IMS localization for a quartic double well

A particle on the line has H = −d²/dx² + V with V = x⁴ + x³/8 − 18x² (ħ²/2m = 1). E₀ is its lowest energy. Bound E₀ from below by treating each well separately.

Bounds are rounded outwards (lower ones down, upper ones up), and the cost α′² is rounded up. Gaps and percentages come from the rounded numbers as printed.

Let J₊ = sin α and J₋ = cos α, where α rises linearly from 0 to π/2 across |x| < L. Then H = ΣJ(H − α′²)J. On each piece, −d²/dx² ≥ W′ − W² can use its own W; put U = V + W′ − W². With L = 1, the cost inside is α′² = π²/16 < 5/8.

Left piece. W = −x² − 9x/80 + 351/40 gives U = −x³/10 − 2961x²/6400 − 41x/1600 − 123381/1600. For x = −1 − t with t ≥ 0, U = t³/10 − 1041t²/6400 − 1919t/3200 − 495681/6400, and
  U + 15701/200 = (1/10)t(t − 2)² + (1519/6400)(t − 457/217)² + 27/12400 ≥ 0
For |x| ≤ 1,
  U + 311/4 = (1 − x)[(x + 1)(x/10 + 2961/6400) + 201/1600] + 311/6400 ≥ 0
The piece's bound is min(−15701/200, −311/4 − 5/8) = −15701/200.

Right piece. W = x² − x/2 − 15/2 gives U = 9x³/8 − 13x²/4 − 11x/2 − 227/4. For x = 1 + t with t ≥ 0, U = 9t³/8 + t²/8 − 69t/8 − 515/8, and
  U + 445/6 = 9t³/8 + t²/8 − 69t/8 + 235/24 = (t − 5/3)²(9t/8 + 141/40) + 7t²/20 ≥ 0
For |x| ≤ 1,
  U + 515/8 = 9x³/8 − 13x²/4 − 11x/2 + 61/8 = (1 − x)[(x + 1)(13/4 − 9x/8) + 35/8] ≥ 0
The piece's bound is min(−445/6, −515/8 − 5/8) = −445/6. Hence E₀ ≥ −15701/200 = −78.505.

Upper bound. The mean energy of any trial state is at least E₀. Take ψ = φ = e^(−3(x + 3)²), so that ψ′/φ = −6x − 18. Averaging over the normalized φ², x is Gaussian with mean −3 and variance 1/12, so ⟨x⟩ = −3, ⟨x²⟩ = 109/12, ⟨x³⟩ = −111/4 and ⟨x⁴⟩ = 4105/48. Then
  kinetic = ⟨36x² + 216x + 324⟩ = 327 − 648 + 324 = 3
  potential = ⟨x⁴ + x³/8 − 18x²⟩ = 4105/48 − 111/32 − 327/2 = −7819/96
and E₀ ≤ 3 − 7819/96 = −7531/96 < −78.447.

So −78.505 ≤ E₀ ≤ −78.447, a gap of 0.97% of the zero-point energy (5.99). Numerically (uncertified) E₀ ≈ −78.4634. On the same scale the lower bound misses it by 0.69%, and the upper by 0.27%. One quadratic W for the whole line would reach about −81.051 (uncertified).